A Robin wall in a linear-plus-cubic potential

(a) A particle on x > 0, with ψ′(0) = −(3/2)ψ(0), has H = −d²/dx² + V with V = x³/4 − 2x (ħ²/2m = 1). Enclose its lowest energy E₀.
(b) As in (a), with V = x³/2 − 2x.
(c) As in (a), with V = x³ − 2x.

Bounds are rounded outwards (lower ones down, upper ones up). Gaps and percentages come from the rounded numbers as printed.

(a) The energy is ∫(ψ′² + Vψ²) − (3/2)ψ(0)². Completing the square with any W gives ∫((ψ′ + Wψ)² + Uψ²), with U = V + W′ − W², plus a boundary term. The boundary term is (W(0) − 3/2)ψ(0)², so W(0) = 3/2 gives E₀ ≥ inf U.

For W = 3/2, U = x³/4 − 2x − 9/4, and
  U + 9/2 = x³/4 − 2x + 9/4 = (1/4)x(x − 2)² + (x − 3/2)² ≥ 0
so E₀ ≥ −9/2 = −4.5.

With W = 3/2 + ax, inf U is largest near a = −0.811. For W = 3/2 − 3x/4, U = x³/4 − 2x − 3/4 − (9x²/16 − 9x/4 + 9/4), and
  U + 37/12 = x³/4 − 9x²/16 + x/4 + 1/12 = (x − 5/4)²(x/4 + 13/256) + (3/256)(x − 7/12)² ≥ 0
so E₀ ≥ −37/12 > −3.084.

With W = 3/2 + ax/(x + 5), inf U is largest near a = −3.90. For W = 3/2 − 39x/(10(x + 5)), U = x³/4 − 2x − 39/(2(x + 5)²) − 9(8x − 25)²/(100(x + 5)²), and
  (x + 5)²(U + 379/125) = x⁵/4 + 5x⁴/2 + 17x³/4 − 2841x²/125 + 408x/25 + 1/20 = x(x − 6/5)²(x²/4 + 31x/10 + 1133/100) + 3x/625 + 1/20 ≥ 0
so E₀ ≥ −379/125 = −3.032.

Upper bound. In this form of the energy a trial state needs no condition at 0. Take ψ = φ = e^(−4x/3), so that ψ′/φ = −4/3. Averaging over the normalized φ², ⟨xⁿ⁺¹⟩/⟨xⁿ⟩ = 3(n + 1)/8, so ⟨x⟩ = 3/8 and ⟨x³⟩ = 81/256. Then
  kinetic = 16/9
  potential = ⟨x³/4 − 2x⟩ = 81/1024 − 3/4 = −687/1024
Also ψ(0)²/∫φ² = 8/3, so E₀ ≤ (16/9 − 687/1024 − 4) = −26663/9216 < −2.893.

So −3.032 ≤ E₀ ≤ −2.893, a gap of 9.2% of the height above the sum of min V and the bare contact level (1.51). Numerically (uncertified) E₀ ≈ −2.9196. On the same scale the lower bounds −4.500, −3.084 and −3.032 miss it by 105%, 11% and 7.4%, and the upper by 1.8%.

(b) The boundary term is (W(0) − 3/2)ψ(0)², so W(0) = 3/2 gives E₀ ≥ inf U.

For W = 3/2, U = x³/2 − 2x − 9/4, and
  U + 23/6 = x³/2 − 2x + 19/12 = (1/2)x(x − 1)² + (x − 5/4)² + 1/48 ≥ 0
so E₀ ≥ −23/6 > −3.834.

With W = 3/2 + ax, inf U is largest near a = −0.709. For W = 3/2 − 2x/3, U = x³/2 − 2x − 2/3 − (4x²/9 − 2x + 9/4), and
  U + 1114/375 = x³/2 − 4x²/9 + 27/500 = (x − 3/5)²(x/2 + 3/20) + x²/180 ≥ 0
so E₀ ≥ −1114/375 > −2.971.

With W = 3/2 + ax/(x + 2), inf U is largest near a = −1.36. For W = 3/2 − 11x/(8(x + 2)), U = x³/2 − 2x − 11/(4(x + 2)²) − (x + 24)²/(64(x + 2)²), and
  (x + 2)²(U + 47/16) = x⁵/2 + 2x⁴ − 325x²/64 + 3x = x²(x − 1)²(x/2 + 3) + (11/2)x(x − 47/64)² + 277x/8192 ≥ 0
so E₀ ≥ −47/16 > −2.938.

Upper bound. Take ψ = (1 − x/4)φ with φ = e^(−x), so that ψ′/φ = x/4 − 5/4. Averaging over the normalized φ², ⟨xⁿ⁺¹⟩/⟨xⁿ⟩ = (n + 1)/2, so ⟨x⟩ = 1/2, ⟨x²⟩ = 1/2, ⟨x³⟩ = 3/4, ⟨x⁴⟩ = 3/2 and ⟨x⁵⟩ = 15/4. Then
  norm = ⟨x²/16 − x/2 + 1⟩ = 1/32 − 1/4 + 1 = 25/32
  kinetic = ⟨x²/16 − 5x/8 + 25/16⟩ = 1/32 − 5/16 + 25/16 = 41/32
  potential = ⟨x⁵/32 − x⁴/4 + 3x³/8 + x² − 2x⟩ = 15/128 − 3/8 + 9/32 + 1/2 − 1 = −61/128
Also ψ(0)²/∫φ² = 2, so E₀ ≤ (41/32 − 61/128 − 3)/(25/32) = −281/100 = −2.81.

So −2.938 ≤ E₀ ≤ −2.810, a gap of 13% of the height above the sum of min V and the bare contact level (0.957). Numerically (uncertified) E₀ ≈ −2.8327. On the same scale the lower bounds −3.834, −2.971 and −2.938 miss it by 105%, 14% and 11%, and the upper by 2.4%.

(c) The boundary term is (W(0) − 3/2)ψ(0)², so W(0) = 3/2 gives E₀ ≥ inf U.

For W = 3/2, U = x³ − 2x − 9/4, and
  U + 27/8 = x³ − 2x + 9/8 = x(x − 1)² + 2(x − 3/4)² ≥ 0
so E₀ ≥ −27/8 = −3.375.

With W = 3/2 + ax, inf U is largest near a = −0.606. For W = 3/2 − x/2, U = x³ − 2x − 1/2 − (x²/4 − 3x/2 + 9/4), and
  U + 47/16 = x³ − x²/4 − x/2 + 3/16 = (x − 1/2)²(x + 3/4) ≥ 0
so E₀ ≥ −47/16 > −2.938.

With W = 3/2 + ax/(x + 2), inf U is largest near a = −1.20. For W = 3/2 − 6x/(5(x + 2)), U = x³ − 2x − 12/(5(x + 2)²) − 9(x + 10)²/(100(x + 2)²), and
  (x + 2)²(U + 143/50) = x⁵ + 4x⁴ + 2x³ − 523x²/100 + 41x/25 + 1/25 = (x − 1/2)²(x³ + 5x² + 27x/4 + 4/25) + 11x²/100 + 9x/80 ≥ 0
so E₀ ≥ −143/50 = −2.86.

Upper bound. Take ψ = (1 + x/2)φ with φ = e^(−2x), so that ψ′/φ = −x − 3/2. Averaging over the normalized φ², ⟨xⁿ⁺¹⟩/⟨xⁿ⟩ = (n + 1)/4, so ⟨x⟩ = 1/4, ⟨x²⟩ = 1/8, ⟨x³⟩ = 3/32, ⟨x⁴⟩ = 3/32 and ⟨x⁵⟩ = 15/128. Then
  norm = ⟨x²/4 + x + 1⟩ = 1/32 + 1/4 + 1 = 41/32
  kinetic = ⟨x² + 3x + 9/4⟩ = 1/8 + 3/4 + 9/4 = 25/8
  potential = ⟨x⁵/4 + x⁴ + x³/2 − 2x² − 2x⟩ = 15/512 + 3/32 + 3/64 − 1/4 − 1/2 = −297/512
Also ψ(0)²/∫φ² = 4, so E₀ ≤ (25/8 − 297/512 − 6)/(41/32) = −1769/656 < −2.696.

So −2.860 ≤ E₀ ≤ −2.696, a gap of 27% of the height above the sum of min V and the bare contact level (0.615). Numerically (uncertified) E₀ ≈ −2.7241. On the same scale the lower bounds −3.375, −2.938 and −2.860 miss it by 106%, 35% and 22%, and the upper by 4.6%.